Bounds from closed walks for the Hubbard model on the CdSO₄ net at n = 1

Spin-½ electrons move on an infinite three-dimensional lattice with sites A and B in each cell. Each cell's bonds, with the far end's cell offset in brackets, are of two types:
  α: A–B, B–A(0,0,1)
  β: A–A(1,0,0), B–B(0,1,0)
Each site has four bonds.

  H = −Σ_bonds t T_ij + Σ_sites U d_i,

with T_ij = Σ_σ (c†_iσ c_jσ + h.c.), n_i = n_i↑ + n_i↓ and d_i = n_i↑ n_i↓. Here t = 1 and U = 8. There is n = 1 electron per site, and e is the ground-state energy per site. What do closed walks prove about e and ⟨d⟩?

Bounds are rounded outwards (lower ones down, upper ones up). Gaps come from the printed bounds.

The Langer–Mattis bound. The lattice is bipartite, so averaging over particle–hole conjugation makes every ⟨n_iσ⟩ = ½. Then b_iσ = (2n_i,−σ − 1)c_iσ has {b, b†} = 1 and ⟨{c, b†}⟩ = 0, so c and b obey Pauli's principle as two orbitals would. Since d = (c†b + b†c)/4 + n_σ/2, H is quadratic in them apart from U/4 per site, and a level ε of the hopping matrix gives the block [[ε, 1], [1, 0]] for each spin. Filling the negative levels gives
  e ≥ 2 − avg √(ε² + 4),
where avg is the mean over that matrix's spectrum. The Fermi sea in a staggered magnetic field ±Δ has ⟨d_i⟩ = ¼ − m_i², m_i being its staggered shift of ⟨n_i↑⟩. With |U|m² ≥ 2Δm − Δ²/|U|,
  e ≤ 2 + Δ²/8 − avg √(ε² + Δ²).

At wave vector k the levels solve ε² + (2 cos k₁ + 2 cos k₂)ε − 2 − 2 cos k₃ + 2 cos(k₁ + k₂) + 2 cos(k₁ − k₂) = 0. Let w count the walks of j steps to each site. Then Σw², averaged over the start, is M_2j = avg ε^2j.
  From A (and likewise B), by j:
    1: 1 on A(−1,0,0), B(0,0,−1), B, A(1,0,0). Σw² = 4.
    2: 4 on A; 1 on A(−2,0,0), B(−1,0,−1), B(−1,0,0), B(0,−1,−1), B(0,−1,0), A(0,0,−1), A(0,0,1), B(0,1,−1), B(0,1,0), B(1,0,−1), B(1,0,0), A(2,0,0). Σw² = 28.
    3: 7 on 4 sites; 2 on 6 sites; 1 on 24 sites. Σw² = 244.
    4: 28 on A; 12 on A(0,0,−1), A(0,0,1); 11 on 8 sites; 10 on A(−2,0,0), A(2,0,0); 4 on 4 sites; 3 on 4 sites; 2 on 18 sites; 1 on 32 sites. Σw² = 2444.
    5: 62 on B(0,0,−1), B; 60 on A(−1,0,0), A(1,0,0); 30 on A(0,−1,0), A(0,1,0); 28 on 4 sites; 18 on 8 sites; 17 on 6 sites; 15 on 8 sites; 13 on A(−3,0,0), A(3,0,0); 6 on 4 sites; 4 on 16 sites; 3 on 20 sites; 2 on 14 sites; 1 on 40 sites. Σw² = 26964.
    6: 244 on A; 135 on A(0,0,−1), A(0,0,1); 124 on 8 sites; 103 on A(−2,0,0), A(2,0,0); 72 on 4 sites; 50 on 4 sites; 42 on 8 sites; 39 on 8 sites; 38 on A(0,−2,0), A(0,2,0); 25 on 16 sites; 24 on A(0,0,−2), A(0,0,2); 22 on 4 sites; 19 on 8 sites; 16 on A(−4,0,0), A(4,0,0); 8 on 4 sites; 6 on 32 sites; 5 on 4 sites; 4 on 20 sites; 3 on 20 sites; 2 on 10 sites; 1 on 48 sites. Σw² = 318700.
So M_2 = 4, M_4 = 28, M_6 = 244, M_8 = 2444, M_10 = 26964 and M_12 = 318700.

In x = ε², the square root has negative even derivatives and positive odd ones. So Gauss's quadrature overestimates its mean, and Radau's, with an extra node at x = 0, underestimates it.
  One Gauss node, at M_2: e ≥ 2 − √(4 + 4) ≥ −0.8285.
  One Radau node, at M_4/M_2 = 7 with weight M_2²/M_4 = 4/7, and Δ = 3.5: 2 + 1.53125 − (3/7) × 3.5 − (4/7)√(7 + 12.25) gives e ≤ −0.4758.
More nodes are zeros of the orthogonal polynomials P_(j+1) = εP_j − a_j P_(j−1), with a_j = 4, 3, 4, 13/3, 149/39, 7970/1937. Each sum is of weight × square root, and its bound is certified from unrounded values.
  Gauss, to M_6: x² − 11x + 16 = 0 at 1.72508 and 9.27492; 0.69868 × 2.39271 + 0.30132 × 3.64348 ≈ 2.76959, so e ≥ −0.7696.
  Radau, to M_8, Δ = 3.5: 3x² − 46x + 139 = 0 at 4.13900 and 11.19434; 0.28057 × 3.50000 + 0.57453 × 4.04833 + 0.14490 × 4.84194 ≈ 4.00948, so e ≤ −0.4782.
  Gauss, to M_10: 39x³ − 747x² + 3446x − 2384 = 0 at 0.83707, 5.86453 and 12.45225; 0.47538 × 2.19933 + 0.44487 × 3.14078 + 0.07975 × 4.05614 ≈ 2.76623, so e ≥ −0.7663.
  Radau, to M_12, Δ = 3.5: 149x³ − 3467x² + 22566x − 37514 = 0 at 2.55569, 7.39997 and 13.31280; 0.21245 × 3.50000 + 0.43626 × 3.84782 + 0.30300 × 4.43283 + 0.04829 × 5.05597 ≈ 4.00953, so e ≤ −0.4782.
Walks of 16, 24 or 32 steps give −0.7660 ≤ e ≤ −0.4782, in <0.1 s. By Radau's rule the lower formula is at most −0.7659.

Anderson's bound instead spreads one cell of H − μN over equivalent terms of an operator h on the sites A000 B000 A010 B010 A011 B020, numbered from 1, and takes its lowest level over all particle numbers. Sites are named by position, so B100 is site B of cell (1,0,0). The best weights, at μ = 4, round to
  h = −0.07 T_12 − 1.93(T_34 + T_45)/2 − 1.07 T_24 − 0.93 T_46 − 0.04 d_1 + 1.32 d_2 + 0.66(d_3 + d_5)/2 + 13.82 d_4 + 0.24 d_6 + 0.02 n_1 − 0.66 n_2 − 0.33(n_3 + n_5)/2 − 6.91 n_4 − 0.12 n_6.
With 0, 1, 2, … electrons the lowest levels are about 0.00, −7.45, −9.02, −9.39, −9.52, −9.622, −9.621, −9.622, −9.52, −9.39, −9.02, −7.45, 0.00. The proved minimum gives e ≥ [−9.6224 + 4 × 2]/2 = −0.8112. A separate certificate, not shown, has less rounded coefficients, and its own minimum over all particle numbers gives −0.8105.
Below, U varies, and the best bounds' gap is relative to |upper bound|.
U | Langer–Mattis | cluster | upper bound | gap
2 | −1.3639 | −1.5616 | −1.2545 | 8.7%
4 | −1.0981 | −1.2361 | −0.8545 | 29%
8 | −0.7660 | −0.8105 | −0.4782 | 60%
16 | −0.4563 | −0.4061 | −0.2470 | 64%
32 | −0.2436 | −0.1836 | −0.1246 | 47%
The cluster is better at U = 16 and 32. At large U the two formulas tend to −8/|U| and −4/|U|.

Thus, at U = 8, −0.7660 ≤ e ≤ −0.4782. The lower bound comes from walks of 32 steps, by a separate certificate that is not shown. Since e is concave in U with slope ⟨d⟩, the chord to U = 32 gives ⟨d⟩ ≥ (−0.1836 + 0.4782)/24 ≥ 0.012, and that to U = 2 gives ⟨d⟩ ≤ (−0.4782 + 1.3639)/6 ≤ 0.148. Uncertified, the lower formula's slope is 0.061, and a mean-field state with about the energy of the upper bound has 0.055.